Anticommuting sets for six Majorana fermions with five couplings

The γᵢ are Hermitian, with γᵢγⱼ + γⱼγᵢ = 2δᵢⱼ, and act on 8 states, of both fermion parities. A string is a Hermitian product such as iγ₁γ₂, and squares to 1. Enclose the lowest eigenvalue E₀ of
  (a) H = iγ₁γ₃ + γ₁γ₃γ₄γ₅ − 2γ₁γ₄γ₅γ₆ − 2γ₂γ₃γ₄γ₆ + γ₂γ₃γ₅γ₆
  (b) H = −3iγ₁γ₃ − 2γ₁γ₃γ₄γ₅ + 3γ₁γ₄γ₅γ₆ − 3γ₂γ₃γ₄γ₆ + γ₂γ₃γ₅γ₆
  (c) H = −2iγ₁γ₃ − γ₁γ₃γ₄γ₅ + γ₁γ₄γ₅γ₆ − 2γ₂γ₃γ₄γ₆ − 2γ₂γ₃γ₅γ₆
  (d) H = 3iγ₁γ₃ − 3γ₁γ₃γ₄γ₅ − 4γ₁γ₄γ₅γ₆ + γ₂γ₃γ₄γ₆ + 2γ₂γ₃γ₅γ₆

Bounds are rounded outwards (lower ones down, upper ones up). Percentages come from the rounded numbers as printed.

(a) Giving each term its own lowest eigenvalue, E₀ ≥ −7. These terms anticommute:
  iγ₁γ₃ with γ₁γ₄γ₅γ₆, γ₂γ₃γ₄γ₆, γ₂γ₃γ₅γ₆
  γ₁γ₃γ₄γ₅ with γ₁γ₄γ₅γ₆
  γ₂γ₃γ₄γ₆ with γ₂γ₃γ₅γ₆
A sum Σ aP of mutually anticommuting strings squares to Σ a², so it is at least −√(Σ a²). Splitting the terms into such groups,
  iγ₁γ₃ − 2γ₂γ₃γ₄γ₆ + γ₂γ₃γ₅γ₆ ≥ −√(1 + 4 + 1) = −√6
  γ₁γ₃γ₄γ₅ − 2γ₁γ₄γ₅γ₆ ≥ −√(1 + 4) = −√5
and E₀ ≥ −√5 − √6 ≥ −4.6856.

For an upper bound, start from the uniform mixture with γ₂γ₃γ₄γ₆ = γ₁γ₄γ₅γ₆ = 1. With c = cos θ and s = sin θ, U = exp(iθG/2) has U†PU = cP + i·sPG if P anticommutes with G. Apply U in turn for
  G = iγ₃γ₆, c₁ = 15/17, s₁ = 8/17
  G = iγ₄γ₅, c₂ = 15/17, s₂ = −8/17
  G = γ₁γ₂γ₄γ₆, c₃ = 24/25, s₃ = 7/25
Only products of the fixed strings have nonzero means in the starting state, so ⟨iγ₁γ₃⟩ = −c₂s₃ = −21/85, ⟨γ₁γ₃γ₄γ₅⟩ = −s₁ = −8/17, ⟨γ₁γ₄γ₅γ₆⟩ = c₁c₃ = 72/85, ⟨γ₂γ₃γ₄γ₆⟩ = c₂c₃ = 72/85, ⟨γ₂γ₃γ₅γ₆⟩ = s₂ = −8/17. This gives ⟨H⟩ = −21/85 − 8/17 − 2·(72/85) − 2·(72/85) − 8/17 = −389/85 ≤ −4.5764.

Hence −4.6856 ≤ E₀ ≤ −4.5764, a gap of 2.4% of the trial energy's depth below the spectrum's mean (at 0). Numerically (uncertified) E₀ ≈ −4.6041, so the lower bound has 75% of the slack.

(b) Term by term, E₀ ≥ −12. Grouping the terms,
  −3iγ₁γ₃ − 3γ₂γ₃γ₄γ₆ + γ₂γ₃γ₅γ₆ ≥ −√(9 + 9 + 1) = −√19
  −2γ₁γ₃γ₄γ₅ + 3γ₁γ₄γ₅γ₆ ≥ −√(4 + 9) = −√13
and E₀ ≥ −√13 − √19 ≥ −7.9645.

Putting a = ⟨P⟩ gives Σ⟨P⟩² ≤ 1 on any such set. These inequalities can be added with weights, even where the sets overlap. The weighted sets
  5 × {iγ₁γ₃, γ₂γ₃γ₄γ₆, γ₂γ₃γ₅γ₆}
  1 × {iγ₁γ₃, γ₁γ₄γ₅γ₆}
  4 × {γ₁γ₃γ₄γ₅, γ₁γ₄γ₅γ₆}
add up to 6⟨iγ₁γ₃⟩² + 4⟨γ₁γ₃γ₄γ₅⟩² + 5⟨γ₁γ₄γ₅γ₆⟩² + 5⟨γ₂γ₃γ₄γ₆⟩² + 5⟨γ₂γ₃γ₅γ₆⟩² ≤ 10. By Cauchy–Schwarz, with each squared coupling divided by its coefficient in that sum,
  ⟨H⟩² ≤ 10·(9/6 + 4/4 + 9/5 + 9/5 + 1/5) = 63,
so E₀ ≥ −3√7 ≥ −7.9373.

For an upper bound, start from the uniform mixture with iγ₁γ₃ = 1, iγ₄γ₅ = −1. Apply U in turn for
  G = γ₁γ₂γ₄γ₆, c₁ = 21/29, s₁ = 20/29
  G = iγ₃γ₆, c₂ = 4/5, s₂ = −3/5
Then ⟨iγ₁γ₃⟩ = c₁c₂ = 84/145, ⟨γ₁γ₃γ₄γ₅⟩ = c₂ = 4/5, ⟨γ₁γ₄γ₅γ₆⟩ = s₂ = −3/5, ⟨γ₂γ₃γ₄γ₆⟩ = s₁ = 20/29, ⟨γ₂γ₃γ₅γ₆⟩ = 0. This gives ⟨H⟩ = −3·(84/145) − 2·(4/5) + 3·(−3/5) − 3·(20/29) = −209/29 ≤ −7.2068.

Hence −7.9373 ≤ E₀ ≤ −7.2068, a gap of 10% of the trial energy's depth below the spectrum's mean (at 0). Numerically E₀ ≈ −7.6005, so the upper bound has 54% of the slack.

(c) Term by term, E₀ ≥ −8. Grouping the terms,
  −2iγ₁γ₃ − 2γ₂γ₃γ₄γ₆ − 2γ₂γ₃γ₅γ₆ ≥ −√(4 + 4 + 4) = −2√3
  −γ₁γ₃γ₄γ₅ + γ₁γ₄γ₅γ₆ ≥ −√(1 + 1) = −√2
and E₀ ≥ −√2 − 2√3 ≥ −4.8784.

For an upper bound, start from the uniform mixture with iγ₁γ₃ = 1, iγ₄γ₅ = −1. Apply U in turn for
  G = γ₁γ₂γ₅γ₆, c₁ = 21/29, s₁ = 20/29
  G = γ₁γ₂γ₄γ₆, c₂ = 21/29, s₂ = 20/29
  G = iγ₃γ₆, c₃ = 15/17, s₃ = −8/17
Then ⟨iγ₁γ₃⟩ = c₁c₂c₃ = 6615/14297, ⟨γ₁γ₃γ₄γ₅⟩ = c₃ = 15/17, ⟨γ₁γ₄γ₅γ₆⟩ = s₃ = −8/17, ⟨γ₂γ₃γ₄γ₆⟩ = c₁s₂ = 420/841, ⟨γ₂γ₃γ₅γ₆⟩ = s₁ = 20/29. This gives ⟨H⟩ = −2·(6615/14297) − 15/17 − 8/17 − 2·(420/841) − 2·(20/29) ≤ −4.6564.

Hence −4.8784 ≤ E₀ ≤ −4.6564, a gap of 4.8% of the trial energy's depth below the spectrum's mean (at 0). Numerically E₀ ≈ −4.7900, so the upper bound has 60% of the slack.

(d) Term by term, E₀ ≥ −13. Grouping the terms,
  3iγ₁γ₃ + γ₂γ₃γ₄γ₆ + 2γ₂γ₃γ₅γ₆ ≥ −√(9 + 1 + 4) = −√14
  −3γ₁γ₃γ₄γ₅ − 4γ₁γ₄γ₅γ₆ ≥ −√(9 + 16) = −5
and E₀ ≥ −5 − √14 ≥ −8.7417.

The weighted sets
  3 × {iγ₁γ₃, γ₂γ₃γ₄γ₆, γ₂γ₃γ₅γ₆}
  1 × {iγ₁γ₃, γ₁γ₄γ₅γ₆}
  4 × {γ₁γ₃γ₄γ₅, γ₁γ₄γ₅γ₆}
add up to 4⟨iγ₁γ₃⟩² + 4⟨γ₁γ₃γ₄γ₅⟩² + 5⟨γ₁γ₄γ₅γ₆⟩² + 3⟨γ₂γ₃γ₄γ₆⟩² + 3⟨γ₂γ₃γ₅γ₆⟩² ≤ 8. By Cauchy–Schwarz,
  ⟨H⟩² ≤ 8·(9/4 + 9/4 + 16/5 + 1/3 + 4/3) = 1124/15,
so E₀ ≥ −8.6565.

For an upper bound, start from the uniform mixture with γ₂γ₃γ₅γ₆ = −1, γ₁γ₄γ₅γ₆ = 1. Apply U in turn for
  G = iγ₃γ₆, c₁ = 4/5, s₁ = −3/5
  G = γ₁γ₂γ₅γ₆, c₂ = 15/17, s₂ = −8/17
  G = iγ₄γ₅, c₃ = 15/17, s₃ = −8/17
Then ⟨iγ₁γ₃⟩ = s₂ = −8/17, ⟨γ₁γ₃γ₄γ₅⟩ = −s₁ = 3/5, ⟨γ₁γ₄γ₅γ₆⟩ = c₁c₂ = 12/17, ⟨γ₂γ₃γ₄γ₆⟩ = c₂s₃ = −120/289, ⟨γ₂γ₃γ₅γ₆⟩ = −c₂c₃ = −225/289. This gives ⟨H⟩ = 3·(−8/17) − 3·(3/5) − 4·(12/17) − 120/289 + 2·(−225/289) ≤ −8.0076.

Hence −8.6565 ≤ E₀ ≤ −8.0076, a gap of 8.1% of the trial energy's depth below the spectrum's mean (at 0). Numerically E₀ ≈ −8.2283, so the lower bound has 66% of the slack.